Stark shift of cytosine at 10 kV/cm

Treat cytosine (SMILES Nc1cc[nH]c(=O)n1) as a rigid rotor with principal axes a, b and c, ignoring nuclear spin. Its calculated dipole (B3LYP/def2-SVPD) is 4.75 D along the a axis and 4.63 D along the b axis. With no angular momentum about the field, a state is a function of the field's direction n = (x, y, z) in the frame (a, b, c). In GHz, with its rounded rotational constants, a coupling of 0.5034 per D·kV/cm and L = −i n×∇ on the unit sphere,

H = 3.86 L_x² + 2.01 L_y² + 1.32 L_z² − 23.9x − 23.3y.

Bound its lowest eigenvalue E, and how well 10 kV/cm orients the dipole. All claims are about this model, not about experiment.

Bounds, including derived ones and any figure marked "at least", are rounded outwards (lower ones down, upper ones up), and the field term's minimum is rounded down. Gaps and percentages come from the printed bounds.

The field term alone gives E ≥ −33.3782. To use the kinetic energy, take Barta's bound E ≥ min Hψ/ψ with ψ = exp(k·n). The linear part of this local energy is (3.33k_x − 23.9)x + (5.18k_y − 23.3)y, when k_z = 0, and the rest is −3.86(n×k)_x² − 2.01(n×k)_y² − 1.32(n×k)_z². Cancelling the linear part, with k ≈ (7.18, 4.5, 0), proves E ≥ −182, worse than before. The better choice k = (1.7, 1.5, 0) has

Hψ/ψ ≈ −18.239x − 15.53y − 2.97x² + 6.732xy − 3.815y² − 14.494z².

Add 14.5(x² + y² + z² − 1), which is zero, and complete the squares:

11.53(x + 0.2919y − 0.7909)² + 9.703(y − 0.5259)² + 0.0061z² − 24.397.

Done in exact fractions, this gives E ≥ −24.40.

From above, k = (2.2, 1.8, 0) has |⟨n⟩| = coth 2|k| − 1/(2|k|) = 0.824124, with |k| = 2.84253, and energy (0.824124/2.84253)(1.665·2.2² + 2.59·1.8² − 23.9·2.2 − 23.3·1.8). Hence E ≤ −22.63.

For a convergent ladder, keep the spherical harmonics up to J, and within the rest replace the field term by its minimum, about −33.3782. That lowers H and leaves only shell J + 1 coupled; higher shells lie above 1.32(J + 2)(J + 3) − 33.3782. At J = 0 the coupled levels solve E = −23.9²/[3(−30.05 − E)] − 23.3²/[3(−28.20 − E)], the rest of shell 1 lies at −27.51, and the bound is the least of all these.

J | lower | Ritz (upper) | gap/|E| | time
0 | −39 | 0 | 172% | 4 ms
1 | −34 | −17 | 75% | 4 ms
2 | −26.0 | −21.6 | 19% | 6 ms
3 | −22.97 | −22.60 | 1.6% | 6 ms
4 | −22.749 | −22.729 | 0.088% | 7 ms
5 | −22.73983 | −22.73911 | 0.0032% | 8 ms
6 | −22.739570 | −22.739551 | 8.4×10⁻⁵% | 8 ms
7 | −22.739565 | −22.739563 | 8.8×10⁻⁶% | 10 ms

So the exponentials miss E by 7.3% from below and 0.48% from above, and the ladder passes them at J = 3 and J = 4. Second-order perturbation theory, −(23.9²/3.33 + 23.3²/5.18)/3 = −92.1, is too low by at least 69. Harmonic libration about the field, with quanta 9.387 and 13.94, gives half their sum less 33.3782, or −21.71, too high by at least 1.0. Taken alone, the dipole along a gives [−15.849, −15.848] and the dipole along b gives [−13.786, −13.785]; their sum is too low by at least 6.8.

E is concave in the field, and its slope against the relative field is −√(23.9² + 23.3²)⟨cos⟩, for the angle between dipole and field. At 9.9 and 10.1 kV/cm it is at least −22.46455 and −23.01488, against at most −22.73956 midway. So (−22.46455 + 22.73956)/0.01 ≤ √(23.9² + 23.3²)⟨cos⟩ ≤ (−22.73956 + 23.01488)/0.01, and for cytosine ⟨cos⟩ lies in [0.82392, 0.82486]. The last Ritz state has ⟨n⟩ = (0.631, 0.533, 0), uncertified, for a dipole along (0.716, 0.698, 0). The next eigenvalue of this H, 3.33 above E without a field, lies in [−12.35489, −12.35487] by the last row's matrices, which is 10.3846 to 10.3847 above it.

Gaps and ratios use the printed bounds unless stated. Intermediate decimals and uncertified values are each rounded from full precision. The comparisons with E use the table's best bounds, which are tighter than the worked exponentials'.